# Finding the square that refutes an approximate density matrix: one C–O π bond and one lone pair of formyl fluoride with the three bonds at C each 32° out of plane

Formyl fluoride (CHFO, SMILES O=CF), with the three bonds at C each 32° out of plane. Bond lengths in Å: O–C 1.17. We keep 4 electrons in 3 delocalized RHF/6-31G* orbitals, named by their main parts, and freeze the other 20. Filled in the mean field: 1 = p(O) + p(C) + p(F), 2 = p(O) + p(C) − p(F). Empty: 3 = p(O) − p(C).

H = Σ h_pq E_pq + ½ Σ (pq|rs) (E_pq E_rs − δ_qr E_ps), where E_pq = a†_p↑ a_q↑ + a†_p↓ a_q↓. It is defined by these rounded integrals, in millihartree, with h_pq = h_qp and (pq|rs) = (qp|rs) = (rs|pq). Any others are zero.
h11 = −2085, h22 = −1833, h33 = −1399, h12 = 157, h13 = −31, h23 = 30
(11|11) = 566, (11|22) = 492, (11|33) = 413, (22|22) = 500, (22|33) = 472, (33|33) = 579
(12|12) = 190, (13|13) = 70, (23|23) = 123
(11|12) = −131, (11|13) = 20, (11|23) = −42, (22|12) = −26, (22|13) = 38, (22|23) = 29, (33|12) = 101, (33|13) = −20, (33|23) = 27
(12|13) = −25, (12|23) = 65, (13|23) = 71

Proved bounds are rounded outwards. Means, estimates and other approximate numbers below are rounded one at a time, so a list of them can miss its exact total in the last digit, and one that shows as zero may just be small.

Several common approximations to the lowest energy E of 4 electrons aren't the energy of any state, so they can fall below E. When one does, its one- and two-electron density matrices must give a negative mean to some operator that is really nonnegative. The aim is to find a simple one, a square |A|² = A†A, since the same squares are what a rigorous lower bound would need.

## A trial state

H is small enough to diagonalize numerically, so we use the ground state and its energy to choose a short trial state, allowing up to six configurations and 20 determinants in all. For an upper bound, mix these configurations, where |↑↓2⟩ means a†_1↑ a†_2↓ a†_3↑ a†_3↓ acting on the vacuum, and so on:
φ1 = |220⟩
φ2 = |202⟩
φ3 = |↑↓2⟩ − |↓↑2⟩
φ4 = |022⟩
The determinant |220⟩ has the energy −2·2085 − 2·1833 + 566 + 500 + 4·492 − 2·190 = −5182. By the Slater–Condon rules, the lower triangle of ⟨φi|H + 5182|φj⟩ is
φ1: 0
φ2: 123, 871
φ3: −142, 314, 2608
φ4: 70, 190, 524, 1439
Take ψ = 50 φ1 − 8 φ2 + 4 φ3 − 3 φ4. Then ⟨ψ|H + 5182|ψ⟩ = −89329 and ⟨ψ|ψ⟩ = 2605, so E ≤ −5182 − 89329/2605 ≤ −5216.2.

## Three approximations

For each excited configuration φk, let v be its matrix element with φ1, d its diagonal element in the matrix above, and s = ⟨φk|φk⟩. Second-order (Epstein–Nesbet) perturbation theory gives it the amplitude −v/d and lowers the energy by v²/d. Treating the excitations as independent solves each 2 × 2 problem with φ1 exactly, which lowers the energy by √((d/2s)² + v²/s) − d/2s. The coupled electron pair approximation CEPA(0) keeps the couplings between the excitations, and solves Σ_l K_kl t_l = −v_k, with K the excited configurations' block of the matrix above. Each excitation then lowers the energy by −v t. We confine all three methods to these configurations, which we picked from the single and double excitations of φ1 in the ground state.

| configuration | v | d | s | second order | independent | CEPA(0) t | −v t |
| --- | --- | --- | --- | --- | --- | --- | --- |
| φ2 | 123 | 871 | 1 | 17.4 | 17.0 | −0.159 | 19.6 |
| φ3 | −142 | 2608 | 2 | 7.7 | 7.7 | 0.085 | 12.1 |
| φ4 | 70 | 1439 | 1 | 3.4 | 3.4 | −0.059 | 4.1 |

The energies are about −5210.5 from second-order perturbation theory, −5210.1 from independent excitations and −5217.8 from CEPA(0). Diagonalizing gives E ≈ −5216.7 (computed, not proved), so one of them is too low. Consider CEPA(0).

## Its density matrices

The linear equations make ⟨u|H − E₁|u⟩ stationary, for u = φ1 + Σ t φ and E₁ the energy of φ1, and its value is then Σ v t. So the method's energy is Σ w ⟨u|H|u⟩ for these unnormalized vectors u and weights w, with the amplitudes rounded:
u1 = φ1 − 0.159 φ2 + 0.085 φ3 − 0.059 φ4, with w = 1
u2 = φ1, with w = −0.043212
The last weight makes Σ w ⟨u|u⟩ = 1. With these rounded amplitudes, taking the means of all one- and two-electron operators by the same rule gives the energy −5217.8 and the occupations (1.979, 1.935, 0.086), after rounding. Only φ1 has a negative weight. So a square can be negative only if it is smaller on u1 than on φ1, for their lengths.

## The search

Let P_pp = a_p↓ a_p↑ and P_pq = a_q↓ a_p↑ + a_p↓ a_q↑ remove singlet pairs, let R_pq = (√2 a_q↑ a_p↑, a_q↓ a_p↑ + a_q↑ a_p↓, √2 a_q↓ a_p↓) remove a triplet pair, and let S_pq = ½ a_p† σ a_q, with σ the Pauli matrices. Write P12 for P_pq with p = 1 and q = 2, and so on, and sum a vector's square over its components. Squares of the P and R make up the D condition, those of their adjoints the Q condition, and those of the E and S the G condition. In each of the six types P, R, P†, R†, E and S, start from an operator A that annihilates φ1, and an operator B that takes φ1, or another configuration, to the same place as A takes an excited configuration. The mean of |A + cB|² is least at c = −⟨A†B⟩/⟨B†B⟩, where it is ⟨A†A⟩ − ⟨A†B⟩²/⟨B†B⟩. To find such pairs, compute these means for every A that annihilates φ1 and every B of its type that doesn't, apart from the E_pp and S_pp.

Of the 14 pairs with |⟨A†B⟩| > 0.02 and ⟨B†B⟩ > 0.1, the table has the eight with the largest ⟨A†B⟩²/⟨B†B⟩, taking at most two of each type.

| A | B | ⟨A†A⟩ | ⟨A†B⟩ | ⟨B†B⟩ | least mean |
| --- | --- | --- | --- | --- | --- |
| P33 | P12 | 0.0432 | −0.1700 | 1.9425 | 0.0283 |
| P33 | P22 | 0.0432 | −0.1590 | 0.9603 | 0.0169 |
| P12† | P33† | 0.0289 | −0.1700 | 0.9568 | −0.0013 |
| P22† | P33† | 0.0253 | −0.1590 | 0.9568 | −0.0011 |
| E13 | E32 | 0.0214 | −0.1700 | 1.9136 | 0.0063 |
| E23 | E32 | 0.0650 | −0.3180 | 1.9136 | 0.0122 |
| S13 | S32 | 0.01606 | 0.12750 | 1.43518 | 0.0047 |
| S23 | S32 | 0.04876 | 0.23850 | 1.43518 | 0.0091 |

An operator can take part in several excitations, and then it needs a partner for each. So in each type, take up to ten operators from the leading pairs, and try every set of two to four of them that has an A and a B and is connected by means above 0.02 in size. The best set is the one whose matrix of means ⟨X†Y⟩ has the lowest eigenvalue, after a penalty for each extra operator. Of the 32 sets tried, here is the best in each type, unless it has only two operators, with the lower triangle of its matrix of means.

For removing a singlet pair:
P33: 0.0432
P11: −0.0590, 0.9821
P22: −0.1590, 0.0094, 0.9603
P12: −0.1700, −0.0270, −0.0100, 1.9425
Before rounding, its lowest eigenvalue is about −0.0019.

For adding a singlet pair:
P22†: 0.0253
P12†: 0.0270, 0.0289
P33†: −0.1590, −0.1700, 0.9568
Before rounding, its lowest eigenvalue is about −0.0023.

For moving an electron:
E13: 0.0214
E23: 0.0371, 0.0650
E31: −0.1180, −0.1700, 1.9136
E32: −0.1700, −0.3180, 0.0000, 1.9136
Before rounding, its lowest eigenvalue is about −0.0037.

For moving an electron with a spin matrix:
S13: 0.0161
S23: 0.0278, 0.0488
S31: 0.0885, 0.1275, 1.4352
S32: 0.1275, 0.2385, 0.0000, 1.4352
Before rounding, its lowest eigenvalue is about −0.0028.

## A negative square

Among the best sets of each type, the most negative eigenvalue is about −0.0037, and comes from moving an electron. Rounding its eigenvector gives the square
|0.57 E13 + E23 + 0.12 E31 + 0.22 E32|²
Its matrix elements ⟨u|·|u⟩ in u1 and u2 are about 0.00032 and 0.12560. With their weights these add up to about −0.00511, and exact arithmetic confirms that the sum is negative. In ψ, which is a real state, the same square has the mean 0.00046.

## Result

So it is proved that no state, pure or mixed, has these density matrices: they break the G condition. The lowest eigenvalues of the whole D, Q and G matrices, in these operators, are about −0.0019, −0.0025 and −0.0037. Imposing all three conditions and minimizing gives a lower bound of about −5216.7 (computed, not proved), which rules out the approximate energy too, by 1.1.

# The same method for the π electrons of the radical [C]1=NO1 with its C–N bond stretched to 1.90 Å

The radical CNO (SMILES [C]1=NO1), with its C–N bond stretched from 1.33 to 1.90 Å. Bond lengths in Å: C–O 1.27. We keep 3 electrons in 3 localized ROHF/6-31G orbitals of the doublet, and freeze the other 18. Filled in the mean field: 1 = π(C–O). Half filled: 2 = p(N). Empty: 3 = π*(C–O).

H = Σ h_pq E_pq + ½ Σ (pq|rs) (E_pq E_rs − δ_qr E_ps), where E_pq = a†_p↑ a_q↑ + a†_p↓ a_q↓. It is defined by these rounded integrals, in units of 10 millihartree, with h_pq = h_qp and (pq|rs) = (qp|rs) = (rs|pq). Any others are zero.
h11 = −169, h22 = −119, h33 = −100, h12 = −1, h13 = 16, h23 = −3
(11|11) = 64, (11|22) = 36, (11|33) = 45, (22|22) = 68, (22|33) = 28, (33|33) = 57
(12|12) = 3, (13|13) = 11, (23|23) = 1
(11|12) = −6, (11|13) = −13, (11|23) = 3, (22|12) = 7, (22|13) = −3, (22|23) = 3, (33|12) = −5, (33|13) = 4, (33|23) = −2
(12|13) = 2, (13|23) = −3

Several common approximations to the lowest energy E of 3 electrons aren't the energy of any state, so they can fall below E.

## A trial state

H is small enough to diagonalize numerically, so we use the ground state and its energy to choose a short trial state, allowing up to six configurations and 20 determinants in all. For an upper bound, mix these configurations, where |2↑0⟩ means a†_1↑ a†_1↓ a†_2↑ acting on the vacuum, and so on:
φ1 = |2↑0⟩
φ2 = |0↑2⟩
φ3 = |↑02⟩
φ4 = |↑↑↓⟩ + |↑↓↑⟩ − 2|↓↑↑⟩
φ5 = |20↑⟩
φ6 = |02↑⟩
The determinant |2↑0⟩ has the energy −2·169 − 119 + 64 + 2·36 − 3 = −324. By the Slater–Condon rules, the lower triangle of ⟨φi|H + 324|φj⟩ is
φ1: 0
φ2: 11, 117
φ3: 3, −8, 91
φ4: 0, −51, −6, 306
φ5: 1, −2, −7, −27, 29
φ6: −2, 2, 0, 3, 3, 109
Take ψ = 100 φ1 − 11 φ2 − 5 φ3 − 3 φ4 − 8 φ5 + 2 φ6. Then ⟨ψ|H + 324|ψ⟩ = −14976 and ⟨ψ|ψ⟩ = 10268, so E ≤ −324 − 14976/10268 ≤ −325.45.

## Three approximations

| configuration | v | d | s | second order | independent | CEPA(0) t | −v t |
| --- | --- | --- | --- | --- | --- | --- | --- |
| φ2 | 11 | 117 | 1 | 1.03 | 1.03 | −0.111 | 1.22 |
| φ3 | 3 | 91 | 1 | 0.10 | 0.10 | −0.051 | 0.15 |
| φ4 | 0 | 306 | 6 | 0.00 | 0.00 | −0.027 | 0.00 |
| φ5 | 1 | 29 | 1 | 0.03 | 0.03 | −0.082 | 0.08 |
| φ6 | −2 | 109 | 1 | 0.04 | 0.04 | 0.023 | 0.05 |

The energies are about −325.20 from second-order perturbation theory, −325.20 from independent excitations and −325.50 from CEPA(0). Diagonalizing gives E ≈ −325.47 (computed, not proved), so one of them is too low. Consider CEPA(0).

## Its density matrices

The linear equations make ⟨u|H − E₁|u⟩ stationary, for u = φ1 + Σ t φ and E₁ the energy of φ1, and its value is then Σ v t. So the method's energy is Σ w ⟨u|H|u⟩ for these unnormalized vectors u and weights w, with the amplitudes rounded:
u1 = φ1 − 0.111 φ2 − 0.051 φ3 − 0.027 φ4 − 0.082 φ5 + 0.023 φ6, with w = 1
u2 = φ1, with w = −0.026549
With these rounded amplitudes, taking the means of all one- and two-electron operators by the same rule gives the energy −325.50 and the occupations (1.967, 0.991, 0.041), after rounding. Only φ1 has a negative weight. So a square can be negative only if it is smaller on u1 than on φ1, for their lengths.

## The search

Of the 26 pairs with |⟨A†B⟩| > 0.02 and ⟨B†B⟩ > 0.1, the table has the eight with the largest ⟨A†B⟩²/⟨B†B⟩, taking at most two of each type.

| A | B | ⟨A†A⟩ | ⟨A†B⟩ | ⟨B†B⟩ | least mean |
| --- | --- | --- | --- | --- | --- |
| P13 | P12 | 0.0159 | −0.0861 | 0.9800 | 0.0083 |
| P33 | P11 | 0.014922 | −0.111000 | 0.980175 | 0.0024 |
| R13 | R12 | 0.03016 | −0.24187 | 2.92254 | 0.0101 |
| R23 | R12 | 0.0473 | −0.1530 | 2.9225 | 0.0393 |
| P11† | P33† | 0.0129 | −0.1110 | 0.9735 | 0.0002 |
| P22† | P23† | 0.00932 | 0.08200 | 0.98017 | 0.0025 |
| E13 | E31 | 0.0343 | −0.2220 | 1.9602 | 0.0092 |
| S13 | S31 | 0.0214 | 0.1665 | 1.4658 | 0.0025 |

Of the 92 sets tried, here is the best in each type, unless it has only two operators, with the lower triangle of its matrix of means.

For removing a singlet pair:
P33: 0.0149
P11: −0.1110, 0.9802
P12: 0.0510, 0.0066, 0.9800
Before rounding, its lowest eigenvalue is about −0.0004.

For removing a triplet pair:
R13: 0.0302
R23: 0.0284, 0.0473
R12: −0.2419, −0.1530, 2.9225
Before rounding, its lowest eigenvalue is about 0.0033.

For adding a singlet pair:
P11†: 0.0129
P33†: −0.1110, 0.9735
P23†: −0.0321, 0.0820, 0.9802
Before rounding, its lowest eigenvalue is about −0.0003.

For moving an electron:
E13: 0.0343
E23: −0.0123, 0.0242
E31: −0.2220, 0.0510, 1.9602
E32: 0.0510, 0.0000, −0.0019, 0.9740
Before rounding, its lowest eigenvalue is about 0.0042.

For moving an electron with a spin matrix:
S13: 0.0214
S21: 0.0241, 0.7427
S31: 0.1665, 0.0625, 1.4658
S32: −0.0382, −0.0009, 0.0029, 0.7327
Before rounding, its lowest eigenvalue is about 0.0000.

## A negative square

Among the best sets of each type, the most negative eigenvalue is about −0.0004, and comes from removing a singlet pair. Rounding its eigenvector gives the square
|P33 + 0.11 P11 − 0.05 P12|²
Its matrix elements ⟨u|·|u⟩ in u1 and u2 are about 0.00003 and 0.01460. With their weights these add up to about −0.00036, and exact arithmetic confirms that the sum is negative. In ψ, which is a real state, the same square has the mean 0.00002.

## Result

So it is proved that no state, pure or mixed, has these density matrices: they break the D condition. The lowest eigenvalues of the whole D, Q and G matrices, in these operators, are about −0.0007, −0.0005 and −0.0009. Imposing all three conditions and minimizing gives a lower bound of about −325.54 (computed, not proved), which is 0.04 below the approximate energy. So these squares rule out the method's density matrices, but this bound doesn't rule out its energy.

# The same method for the out-of-plane π electrons of the radical [C]1=NO1 with its C–N bond stretched to 2.10 Å

The radical CNO (SMILES [C]1=NO1), with its C–N bond stretched from 1.33 to 2.10 Å. Bond lengths in Å: N–O 1.13; C–O 1.12. We keep 3 electrons in 3 localized ROHF/6-31G orbitals of the doublet, and freeze the other 18. Filled in the mean field: 1 = π(C–O). Half filled: 2 = π*(C–N). Empty: 3 = p(C) + p(N) − p(O).

H = Σ h_pq E_pq + ½ Σ (pq|rs) (E_pq E_rs − δ_qr E_ps), where E_pq = a†_p↑ a_q↑ + a†_p↓ a_q↓. It is defined by these rounded integrals, in units of 10 millihartree, with h_pq = h_qp and (pq|rs) = (qp|rs) = (rs|pq). Any others are zero.
h11 = −191, h22 = −116, h33 = −103, h12 = 4, h13 = 18, h23 = 2
(11|11) = 69, (11|22) = 39, (11|33) = 50, (22|22) = 55, (22|33) = 37, (33|33) = 51
(12|12) = 4, (13|13) = 11, (23|23) = 11
(11|12) = 3, (11|13) = −15, (11|23) = −1, (22|12) = −7, (22|13) = −1, (22|23) = −11, (33|12) = 5, (33|13) = −1, (33|23) = 6
(12|23) = 6, (13|23) = 4

Several common approximations to the lowest energy E of 3 electrons aren't the energy of any state, so they can fall below E.

## A trial state

H is small enough to diagonalize numerically, so we use the ground state and its energy to choose a short trial state, allowing up to six configurations and 20 determinants in all. For an upper bound, mix these configurations, where |2↑0⟩ means a†_1↑ a†_1↓ a†_2↑ acting on the vacuum, and so on:
φ1 = |2↑0⟩
φ2 = |0↑2⟩
φ3 = |↑↓↑⟩ − |↓↑↑⟩
φ4 = |↑02⟩
φ5 = |20↑⟩
The determinant |2↑0⟩ has the energy −2·191 − 116 + 69 + 2·39 − 4 = −355. By the Slater–Condon rules, the lower triangle of ⟨φi|H + 355|φj⟩ is
φ1: 0
φ2: 11, 147
φ3: 10, −22, 128
φ4: −4, 10, −7, 98
φ5: 0, 0, 20, −2, 28
Take ψ = 100 φ1 − 9 φ2 − 10 φ3 + 4 φ4 + 7 φ5. Then ⟨ψ|H + 355|ψ⟩ = −22385 and ⟨ψ|ψ⟩ = 10346, so E ≤ −355 − 22385/10346 ≤ −357.16.

## Three approximations

| configuration | v | d | s | second order | independent | CEPA(0) t | −v t |
| --- | --- | --- | --- | --- | --- | --- | --- |
| φ2 | 11 | 147 | 1 | 0.823 | 0.819 | −0.0934 | 1.027 |
| φ3 | 10 | 128 | 2 | 0.781 | 0.772 | −0.1038 | 1.038 |
| φ4 | −4 | 98 | 1 | 0.163 | 0.163 | 0.0445 | 0.178 |
| φ5 | 0 | 28 | 1 | 0.000 | 0.000 | 0.077 | 0.000 |

The energies are about −356.77 from second-order perturbation theory, −356.75 from independent excitations and −357.24 from CEPA(0). Diagonalizing gives E ≈ −357.20 (computed, not proved), so one of them is too low. Consider CEPA(0).

## Its density matrices

The linear equations make ⟨u|H − E₁|u⟩ stationary, for u = φ1 + Σ t φ and E₁ the energy of φ1, and its value is then Σ v t. So the method's energy is Σ w ⟨u|H|u⟩ for these unnormalized vectors u and weights w, with the amplitudes rounded:
u1 = φ1 − 0.093 φ2 − 0.104 φ3 + 0.045 φ4 + 0.077 φ5, with w = 1
u2 = φ1, with w = −0.038235
With these rounded amplitudes, taking the means of all one- and two-electron operators by the same rule gives the energy −357.24 and the occupations (1.959, 0.992, 0.049), after rounding. Only φ1 has a negative weight. So a square can be negative only if it is smaller on u1 than on φ1, for their lengths.

## The search

Of the 23 pairs with |⟨A†B⟩| > 0.02 and ⟨B†B⟩ > 0.1, the table has the eight with the largest ⟨A†B⟩²/⟨B†B⟩, taking at most two of each type.

| A | B | ⟨A†A⟩ | ⟨A†B⟩ | ⟨B†B⟩ | least mean |
| --- | --- | --- | --- | --- | --- |
| P23 | P12 | 0.01946 | −0.12334 | 1.00503 | 0.0043 |
| R13 | R12 | 0.0563 | 0.2310 | 2.8853 | 0.0378 |
| R23 | R12 | 0.0584 | −0.3120 | 2.8853 | 0.0247 |
| P12† | P23† | 0.0539 | −0.2142 | 0.9785 | 0.0070 |
| P13† | P33† | 0.0108 | −0.1040 | 0.9618 | −0.0004 |
| E12 | E32 | 0.0519 | −0.2177 | 0.9726 | 0.0032 |
| E13 | E31 | 0.0301 | −0.1860 | 1.9403 | 0.0123 |
| S13 | S31 | 0.0226 | 0.1395 | 1.4552 | 0.0092 |

Of the 69 sets tried, here is the best in each type, unless it has only two operators, with the lower triangle of its matrix of means.

For removing a singlet pair:
P33: 0.0107
P13: −0.0131, 0.0188
P11: −0.0930, 0.1005, 0.9677
P12: −0.0450, 0.0864, −0.0160, 1.0050
Before rounding, its lowest eigenvalue is about −0.0007.

For removing a triplet pair:
R13: 0.0563
R23: −0.0366, 0.0584
R12: 0.2310, −0.3120, 2.8853
Before rounding, its lowest eigenvalue is about 0.0178.

For adding a singlet pair:
P11†: 0.0086
P13†: 0.0097, 0.0108
P33†: −0.0930, −0.1040, 0.9618
Before rounding, its lowest eigenvalue is about −0.0008.

For adding a triplet pair:
R12†: 0.0320
R13†: −0.0140, 0.0324
R23†: −0.0394, 0.0240, 2.9355
Before rounding, its lowest eigenvalue is about 0.0181.

For moving an electron with a spin matrix:
S13: 0.0226
S23: 0.0091, 0.0221
S21: −0.0054, 0.0754, 0.7317
S31: 0.1395, 0.0338, −0.0613, 1.4552
Before rounding, its lowest eigenvalue is about 0.0050.

## A negative square

Among the best sets of each type, the most negative eigenvalue is about −0.0008, and comes from adding a singlet pair. Rounding its eigenvector gives the square
|0.89 P11† + P13† + 0.19 P33†|²
Its matrix elements ⟨u|·|u⟩ in u1 and u2 are about 0.00001 and 0.03610. With their weights these add up to about −0.00137, and exact arithmetic confirms that the sum is negative. In ψ, which is a real state, the same square has the mean 0.00009.

## Result

So it is proved that no state, pure or mixed, has these density matrices: they break the Q condition. The lowest eigenvalues of the whole D, Q and G matrices, in these operators, are about −0.0008, −0.0008 and −0.0013. Imposing all three conditions and minimizing gives a lower bound of about −357.46 (computed, not proved), which is 0.22 below the approximate energy. So these squares rule out the method's density matrices, but this bound doesn't rule out its energy.

# The same method for 4 electrons in 4 orbitals of sulfine with its H4–C–S–O dihedral at 180°

Sulfine (CH₂OS, SMILES C=S=O), with its H4–C–S–O dihedral at 180°. Bond lengths in Å: C–S 1.63; S–O 1.46; C–H4 1.07. We keep 4 electrons in 4 localized RHF/6-31G orbitals, and freeze the other 28. Filled in the mean field: 1 = σ(C–H4), 2 = π(C–S). Empty: 3 = π*(C–S–O), 4 = σ*(C–H4).

H = Σ h_pq E_pq + ½ Σ (pq|rs) (E_pq E_rs − δ_qr E_ps), where E_pq = a†_p↑ a_q↑ + a†_p↓ a_q↓. It is defined by these rounded integrals, in millihartree, with h_pq = h_qp and (pq|rs) = (qp|rs) = (rs|pq). Any others are zero.
h11 = −2131, h22 = −1557, h33 = −1318, h44 = −1196, h14 = −118, h23 = −208
(11|11) = 696, (11|22) = 344, (11|33) = 372, (11|44) = 643, (22|22) = 405, (22|33) = 391, (22|44) = 332, (33|33) = 412, (33|44) = 360, (44|44) = 646
(12|12) = 17, (13|13) = 25, (14|14) = 156, (23|23) = 115, (24|24) = 10, (34|34) = 16
(11|14) = 7, (11|23) = 115, (22|14) = 61, (22|23) = −2, (33|14) = 77, (33|23) = 29, (44|14) = −21, (44|23) = 110
(12|13) = 20, (12|24) = 11, (12|34) = 14, (13|24) = 13, (13|34) = 18, (14|23) = 37, (24|34) = 12

Several common approximations to the lowest energy E of 4 electrons aren't the energy of any state, so they can fall below E.

## A trial state

H is small enough to diagonalize numerically, so we use the ground state and its energy to choose a short trial state, allowing up to six configurations and 20 determinants in all. For an upper bound, mix these configurations, where |2↑↓0⟩ means a†_1↑ a†_1↓ a†_2↑ a†_3↓ acting on the vacuum, and so on:
φ1 = |2200⟩
φ2 = |2020⟩
φ3 = |0202⟩
φ4 = |↑↑↓↓⟩ − 2|↑↓↑↓⟩ + |↑↓↓↑⟩ + |↓↑↑↓⟩ − 2|↓↑↓↑⟩ + |↓↓↑↑⟩
φ5 = |0220⟩
φ6 = |2↑↓0⟩ − |2↓↑0⟩
The determinant |2200⟩ has the energy −2·2131 − 2·1557 + 696 + 405 + 4·344 − 2·17 = −4933. By the Slater–Condon rules, the lower triangle of ⟨φi|H + 4933|φj⟩ is
φ1: 0
φ2: 115, 581
φ3: 156, 0, 1786
φ4: 222, 138, 138, 15480
φ5: 25, 17, 16, −84, 1334
φ6: 0, 62, 0, 96, −40, 776
Take ψ = 200 φ1 − 37 φ2 − 17 φ3 − 2 φ4 − 3 φ5 + 3 φ6. Then ⟨ψ|H + 4933|ψ⟩ = −1557937 and ⟨ψ|ψ⟩ = 41733, so E ≤ −4933 − 1557937/41733 ≤ −4970.3.

## Three approximations

| configuration | v | d | s | second order | independent | CEPA(0) t | −v t |
| --- | --- | --- | --- | --- | --- | --- | --- |
| φ2 | 115 | 581 | 1 | 22.76 | 21.93 | −0.19638 | 22.58 |
| φ3 | 156 | 1786 | 1 | 13.63 | 13.52 | −0.0863 | 13.46 |
| φ4 | 222 | 15480 | 12 | 3.18 | 3.18 | −0.01201 | 2.67 |
| φ5 | 25 | 1334 | 1 | 0.47 | 0.47 | −0.0155 | 0.39 |
| φ6 | 0 | 776 | 2 | 0.00 | 0.00 | 0.016 | 0.00 |

The energies are about −4973.0 from second-order perturbation theory, −4972.1 from independent excitations and −4972.1 from CEPA(0). Diagonalizing gives E ≈ −4971.3 (computed, not proved), so all three are too low. Consider independent excitations.

## Its density matrices

For u = φ1 + t φk, and E₁ the energy of φ1, ⟨u|H − E₁|u⟩ is 2tv + t²d. Dividing by ⟨u|u⟩ and minimizing solves the 2 × 2 problem. So the method's energy is Σ w ⟨u|H|u⟩ for these unnormalized vectors u and weights w, with the amplitudes rounded:
u1 = φ1 − 0.191 φ2, with w = 1/1.036481
u2 = φ1 − 0.087 φ3, with w = 1/1.007569
u3 = φ1 − 0.014 φ4, with w = 1/1.002352
u4 = φ1 − 0.019 φ5, with w = 1/1.000361
u5 = φ1, with w = −3
With these rounded amplitudes, taking the means of all one- and two-electron operators by the same rule gives the energy −4972.1 and the occupations (1.982, 1.927, 0.073, 0.017), after rounding. Only φ1 has a negative weight. So a square can be negative only if it is smaller on the other vectors, taken together, than on φ1, for their lengths.

## The search

Of the 20 pairs with |⟨A†B⟩| > 0.02 and ⟨B†B⟩ > 0.1, the table has the eight with the largest ⟨A†B⟩²/⟨B†B⟩, taking at most two of each type.

| A | B | ⟨A†A⟩ | ⟨A†B⟩ | ⟨B†B⟩ | least mean |
| --- | --- | --- | --- | --- | --- |
| P33 | P22 | 0.0356 | −0.1843 | 0.9625 | 0.0003 |
| P44 | P11 | 0.0075 | −0.0863 | 0.9898 | 0.0000 |
| P11† | P44† | 0.00787 | −0.08635 | 0.99014 | 0.0003 |
| P22† | P33† | 0.0352 | −0.1843 | 0.9621 | −0.0001 |
| E14 | E41 | 0.0185 | −0.1727 | 1.9831 | 0.0035 |
| E23 | E32 | 0.073914 | −0.368555 | 1.927711 | 0.0035 |
| S14 | S41 | 0.0116 | 0.1295 | 1.4850 | 0.0003 |
| S23 | S32 | 0.0531 | 0.2764 | 1.4434 | 0.0002 |

Of the 33 sets tried, here is the best in each type, unless it has only two operators, with the lower triangle of its matrix of means.

For moving an electron:
E14: 0.0185
E23: 0.0000, 0.0739
E32: −0.0838, −0.3686, 1.9277
E41: −0.1727, −0.0838, 0.0000, 1.9831
Before rounding, its lowest eigenvalue is about −0.0226.

For moving an electron with a spin matrix:
S14: 0.0116
S23: 0.0000, 0.0531
S32: 0.0210, 0.2764, 1.4434
S41: 0.1295, 0.0210, 0.0000, 1.4850
Before rounding, its lowest eigenvalue is about −0.0058.

## A negative square

Among the best sets of each type, the most negative eigenvalue is about −0.0226, and comes from moving an electron. Rounding its eigenvector gives the square
|E14 + 0.99 E23 + 0.23 E32 + 0.13 E41|²
Its matrix elements ⟨u|·|u⟩ in u1, u2, u3, u4 and u5 are about 0.03838, 0.11030, 0.08657, 0.13960 and 0.13960. With their weights these add up to about −0.04638, and exact arithmetic confirms that the sum is negative. In ψ, which is a real state, the same square has the mean 0.00479.

## Result

So it is proved that no state, pure or mixed, has these density matrices: they break the G condition. The lowest eigenvalues of the whole D, Q and G matrices, in these operators, are about −0.0017, −0.0036 and −0.0226. Imposing all three conditions and minimizing gives a lower bound of about −4972.8 (computed, not proved), which is 0.7 below the approximate energy. So these squares rule out the method's density matrices, but this bound doesn't rule out its energy.